Partition function of an Ising spin glass on the tesseract

Spins σ = ±1 on sites a to p have H = −ΣJσσ′ over 32 bonds.
J = 1: bf, dh, ef, eg, gh, go, hp, ik, im, jl, jn
J = −1: ab, ae, bd, cd, dl, em, fh, ko, mn, mo, np
J = 2: bj, fn, ij, kl, lp
J = −2: ac, ai, cg, ck, op
Bound ln Z at kT = 2.

Bounds are rounded outwards (lower ones down, upper ones up), and the gaps between them come from the printed numbers.

As a trial state, keep only the tree ac, ai, bf, bj, cd, cg, ef, fn, gh, ij, kl, lp, mn, mo, op. Correlations multiply along it, with t₁ = tanh(1/2) = 0.4621 and t₂ = tanh(1) = 0.7616, so the other bonds' J⟨σσ⟩ are: ab via ij, t₂³; ae via ijbf, t₁²t₂³; bd via jiac, t₁t₂⁴; ck via aijbfnmopl, 2t₁³t₂⁸; dh via cg, t₁²t₂; dl via caijbfnmop, −t₁⁴t₂⁷; eg via fbjiac, −t₁²t₂⁵; em via fn, t₁²t₂; fh via bjiacg, t₁²t₂⁵; go via caijbfnm, −t₁³t₂⁶; hp via gcaijbfnmo, t₁⁴t₂⁷; ik via jbfnmopl, −t₁³t₂⁶; im via jbfn, −t₁²t₂³; jl via bfnmop, −t₁³t₂⁴; jn via bf, t₁t₂²; ko via lp, t₂³; np via mo, t₁²t₂. Gibbs–Bogoliubov adds (3t₁²t₂ + t₁t₂² + 2t₂³ + t₁t₂⁴ − t₁³t₂⁴ − 2t₁³t₂⁶ + 2t₁³t₂⁸)/T to 16 ln 2 + 9 ln cosh(1) + 6 ln cosh(1/2), so ln Z ≥ 16.587. Retuning the tree's correlations gives 17.100, with cd moving most, to −0.84.

If a random tree contains each bond with probability ρ, then H is the mean of tree models with couplings J/ρ, and convexity bounds ln Z from above. With the three trees
ac, ai, bd, bj, ck, ef, fh, fn, go, ij, im, kl, lp, mn, op
ab, ai, bf, cd, cg, dl, eg, fn, gh, ik, jl, ko, lp, mo, op
ac, ae, bj, cg, ck, dh, em, fn, hp, ij, jn, kl, lp, np, op
equally likely, ln Z ≤ 16 ln 2 + 12 ln cosh(3/2) + 3 ln cosh(1) ≤ 22.657. Weighting all spanning trees by Π|J| makes ρ = |J| times the effective resistance: it runs from about 0.37 on ik to about 0.63 on fn. The unrounded values give 22.678.

Any n sites can hold Σρ ≤ n − 1, and within that limit the best ρ evens out |J|/ρ. The densest part is the whole graph, with Σ|J| = 42 for 15 tree bonds. So ln Z ≤ 16 ln 2 + 15 ln cosh(7/5) ≤ 22.579, whatever the signs.

Splitting Z by the relative signs of some spins merges them into one, which feels the sum of their fields. Each line bounds one branch's ln Z with its own best ρ, after any constant ΣJσσ′/T among the merged spins.
g = k: field −4c + e + h + i + 2l; 15 ln 2 + ln cosh(2) + 13 ln cosh(18/13) ≤ 21.502
g = −k: field e + h − i − 2l + 2o; 15 ln 2 + 14 ln cosh(19/14) ≤ 20.592
g = k = a: field −b − 6c + h − i + 2l; 14 ln 2 + ln cosh(3) + 9 ln cosh(23/18) + 2 ln cosh(5/4) + ln cosh(1) ≤ 19.654
g = k = −a: field b − 2c + 2e + h + 3i + 2l; 14 ln 2 + ln cosh(3/2) + 12 ln cosh(11/8) ≤ 19.486
g = −k = a: field −b − 2c + h − 3i − 2l + 2o; 14 ln 2 + ln cosh(3/2) + 11 ln cosh(31/22) + ln cosh(1) ≤ 19.507
g = −k = −a: field b + 2c + 2e + h + i − 2l + 2o; 14 ln 2 + 13 ln cosh(18/13) ≤ 19.484
g = k = a = d: field −2b − 7c + 2h − i + l; 13 ln 2 + ln cosh(7/2) + 10 ln cosh(5/4) + ln cosh(1) ≤ 18.6099
g = k = a = −d: field −5c − i + 3l; 13 ln 2 + ln cosh(5/2) + ln cosh(3/2) + 8 ln cosh(9/8) + 2 ln cosh(1) ≤ 16.8040
g = k = −a = d: field −3c + 2e + 2h + 3i + l; 13 ln 2 + 2 ln cosh(3/2) + 10 ln cosh(13/10) ≤ 17.5068
g = k = −a = −d: field 2b − c + 2e + 3i + 3l; 13 ln 2 + 4 ln cosh(13/8) + 6 ln cosh(4/3) + ln cosh(1) + ln cosh(1/2) ≤ 17.6886
g = −k = a = d: field −2b − 3c + 2h − 3i − 3l + 2o; 13 ln 2 + 4 ln cosh(13/8) + 7 ln cosh(3/2) + ln cosh(1) ≤ 19.3124
g = −k = a = −d: field −c − 3i − l + 2o; 13 ln 2 + ln cosh(3/2) + 8 ln cosh(5/4) + 2 ln cosh(1) + ln cosh(1/2) ≤ 15.9400
g = −k = −a = d: field c + 2e + 2h + i − 3l + 2o; 13 ln 2 + 4 ln cosh(3/2) + 7 ln cosh(19/14) + ln cosh(1/2) ≤ 17.6499
g = −k = −a = −d: field 2b + 3c + 2e + i − l + 2o; 13 ln 2 + ln cosh(3/2) + 10 ln cosh(27/20) + ln cosh(1) ≤ 17.5191
The table sums Z over these branches and those of further splits, giving each its own retuned tree for the lower bound. The spins are picked greedily for the upper bound, in an untimed search. Gaps are relative to ln Z − 16 ln 2, which by enumeration is 6.923.
spins merged | ln Z ≥ | ln Z ≤ | gap | time
gk | 17.226 | 21.841 | 67% | 0.2 s
gka | 17.580 | 20.922 | 48% | 0.4 s
gkad | 17.657 | 20.158 | 36% | 0.5 s
gkadp | 17.790 | 19.751 | 28% | 0.9 s
gkadpj | 17.838 | 18.908 | 15% | 1 s
gkadpjm | 17.930 | 18.500 | 8.2% | 2 s
gkadpjmf | 18.013 | 18.014 | 0.014% | 0.6 s

Of 24 rings of 4 bonds, 10 are frustrated. Enumeration gives the levels −30 (×2), −28 (×12), −26 (×22), −24 (×76), … and ln Z = 18.013. Bethe's choice ρ = 1 gives 18.071, which the bounds already show to be too high. At other temperatures, without branching, ln Z is bounded as follows.
T | tree ≥ | exact | reweighted ≤
8 | 11.44 | 11.57 | 12.00
4 | 12.49 | 12.99 | 14.50
1 | 31.04 | 31.45 | 42.75
1/2 | 60.74 | 60.80 | 84.70